Two qubits with YY coupling, and one mode with anisotropic coupling

With Pauli matrices X, Y, Z and an untruncated oscillator a, in units of a's quantum,
H = 0.25(Z₁ + Z₂) + 0.25Y₁Y₂ + a†a + [(0.5(X₁ + X₂) + 0.25i(Y₁ + Y₂))a† + h.c.].
Bound the ground energy E from below, by sums of squares and by constraints on the ground state's moments.

Bounds are rounded outwards (lower ones down, upper ones up). Gaps and percentages come from the printed numbers, unless stated otherwise.

H is real and commutes with Z₁Z₂(−1)^(a†a) and the relabelling (2 → 1, 1 → 2). A Ritz state with up to 10 quanta gives E ≤ −1.311377, which is S ≈ 0.752 below the uncoupled level at −0.559. Dropping the square A†A with A = 0.5(X₁ + X₂) + 0.25i(Y₁ + Y₂) + a leaves −0.625 + 0.5(Z₁ + Z₂) − 0.5X₁X₂ + 0.125Y₁Y₂, so E ≥ −1.8043, a gap of 0.66 S.

Any other squares A†A may be dropped too, if what remains acts on the qubits alone. Letting A combine a, a† and qubit operators of the same symmetry gives −1.3888, closing 84% of that gap. Further terms in A, the best pair first, with the runners-up in brackets:
Z₁Z₂a and Z₁Z₂a†: −1.3672, 89% closed (in their place, the pair with Y₁Y₂a would reach about −1.3702 and that with X₁X₂a −1.3711).
(Z₁a + Z₂a) and (Z₁a† + Z₂a†): −1.3245, 97% closed (in their place, the pair with X₁X₂a would reach about −1.3653 and that with Y₁Y₂a −1.3653).
X₁X₂a and X₁X₂a†: −1.3127, 99.7% closed (in their place, the pair with (i(X₁Y₂a + Y₁X₂a)) would reach about −1.3127 and that with Y₁Y₂a −1.3127).

Pruned and rounded, such a certificate is H = R + Σ Qᵢⱼvᵢ†vⱼ, with Q positive semidefinite and given by its lower triangle:
v = (X₁ + X₂, i(Y₁ + Y₂), X₁Z₂ + Z₁X₂, a, a†, Z₁a + Z₂a, Z₁a† + Z₂a†, Z₁Z₂a),
Q = [0.236; −0.114, 0.206; 0.048, −0.054, 0.046; 0.305, 0.05, −0.011, 0.706; 0.095, −0.122, 0.047, 0.008, 0.084; 0.029, 0.027, 0.039, 0.044, 0.008, 0.078; −0.043, 0.055, −0.021, −0.004, −0.037, −0.004, 0.019; −0.032, −0.022, 0.006, −0.097, 0.008, −0.007, −0.004, 0.016].
Expanding reproduces H's terms with oscillators, here up to adjoints and relabelling:
X₁a: 0.305 + 0.095 + 0.027 + 0.055 + 0.039 − 0.021 = 0.5
iY₁a: −0.029 − 0.043 − 0.05 − 0.122 − 0.006 = −0.25
a†a: 0.706 + 0.084 + 2·0.078 + 2·0.019 + 0.016 = 1
X₁Z₂a: 0.029 − 0.043 − 0.022 − 0.011 + 0.047 = 0
iY₁Z₂a: 0.032 − 0.027 + 0.055 − 0.039 − 0.021 = 0
a²: 0.008 − 2·0.004 = 0
Z₁a²: −0.004 + 0.008 − 0.004 = 0
Z₁a†a: 2·0.044 − 2·0.037 − 2·0.007 = 0
Z₁Z₂a²: 0.008 − 2·0.004 = 0
Z₁Z₂a†a: −2·0.097 + 2·0.078 + 2·0.019 = 0
What remains is R = −1.098 − 0.256X₁X₂ − 0.254(Y₁Y₂ + Z₁Z₂), whose lowest eigenvalue gives E ≥ −1.354. This short version closes 91% of the first gap.

Allowing every A that is linear in the oscillator is the same as minimizing ⟨H⟩ over moments of degree 2 with all ⟨A†A⟩ ≥ 0, and gives −1.3127. An eigenstate also has ⟨[H, O]⟩ = 0, which that optimum violates. Of the most violated cases, these four gain most, with shares from unrounded bounds:
[H, X₁a] = −0.5 + 0.25Z₁ − 0.5X₁X₂ − 0.25iX₁Y₂ − X₁a + 0.5iY₁a − 0.5iZ₁Y₂a − 0.5(Z₁a² − Z₁a†a) has the mean 0.0093. Imposed alone, it closes 6.0% of what is left.
[H, X₁Z₂a] = −0.5Z₂ − 0.25(X₁X₂ − Z₁Z₂) − 0.5iX₁Y₂ − X₁Z₂a + 0.5iY₁Z₂a + 0.5(X₁X₂a² − X₁X₂a†a − Z₁Z₂a² + Z₁Z₂a†a) − i(X₁Y₂a² + X₁Y₂a†a) has the mean 0.0038. Imposed alone, it closes under 1% of what is left.
[H, iY₁Z₂a] = 0.25Z₂ − 0.25iY₁X₂ + 0.5(Y₁Y₂ − Z₁Z₂) − 0.5X₂a + 0.5X₁Z₂a − iY₁Z₂a + 0.5i(Y₁X₂a² − Y₁X₂a†a) + Y₁Y₂a² + Y₁Y₂a†a − Z₁Z₂a² − Z₁Z₂a†a has the mean 0.0093. Imposed alone, it closes under 1% of what is left.
[H, iY₁a] = 0.25 − 0.5Z₁ − 0.5iY₁X₂ + 0.25Y₁Y₂ + 0.5X₁a − iY₁a − Z₁a² − Z₁a†a has the mean 0.0038. Imposed alone, it closes under 1% of what is left.
A ground state has ⟨O†[H, O]⟩ ≥ 0 as well, since O cannot lower its energy. One case limits the fourth moment:
O = a²: ⟨X₁a†²a + X₂a†²a + 0.5i(Y₁a†²a + Y₂a†²a) + 2a†²a²⟩ ≤ 0.

In the table O runs over the products whose commutator fits the degree, and ⟨Oᵢ†[H, Oⱼ]⟩ is a positive matrix.
constraints | moments | lower bound | gap/S | time
degree 2: squares | 19 | −1.3127 | 0.0018 | 8 ms
and [H, O] | 19 | −1.31233 | 0.0013 | 10 ms
and O†[H, O] | 19 | −1.31233 | 0.0013 | 20 ms
degree 4: squares alone | 44 | −1.3127 | 0.0018 | 20 ms
and O†[H, O] for O = a² | 44 | −1.31148 | 1.4e-4 | 20 ms
and [H, O] | 44 | −1.311430 | 7.0e-5 | 20 ms
and O†[H, O] | 44 | −1.311388* | 1.5e-5 | 70 ms
*Proved, but the solver was too inaccurate to tell whether these constraints give more.
Squares of degree 4 alone gain nothing, as their quartic terms cannot cancel. The solver's residuals are bounded with the ground state's ‖aᵏψ‖ ≤ 1.5ᵏ, which follows from taking those powers for O. Maximizing ⟨H⟩ under the last row's constraints gives E ≤ −1.311367 with no trial state.

With ⟨H⟩ held below the Ritz bound, the sixth row encloses these moments of the equal mixture of ground states:
moment | first row's optimum (uncertified) | proved
⟨Z₁⟩ | −0.494 | [−0.4955, −0.4950]
⟨Y₁Y₂⟩ | −0.115 | [−0.1179, −0.1175]
⟨X₁a⟩ | −0.703 | [−0.6999, −0.6990]
⟨iY₁a⟩ | 0.213 | [0.2122, 0.2126]
⟨a²⟩ | 0.596 | [0.592, 0.594]
⟨a†a⟩ | 0.583 | [0.576, 0.578]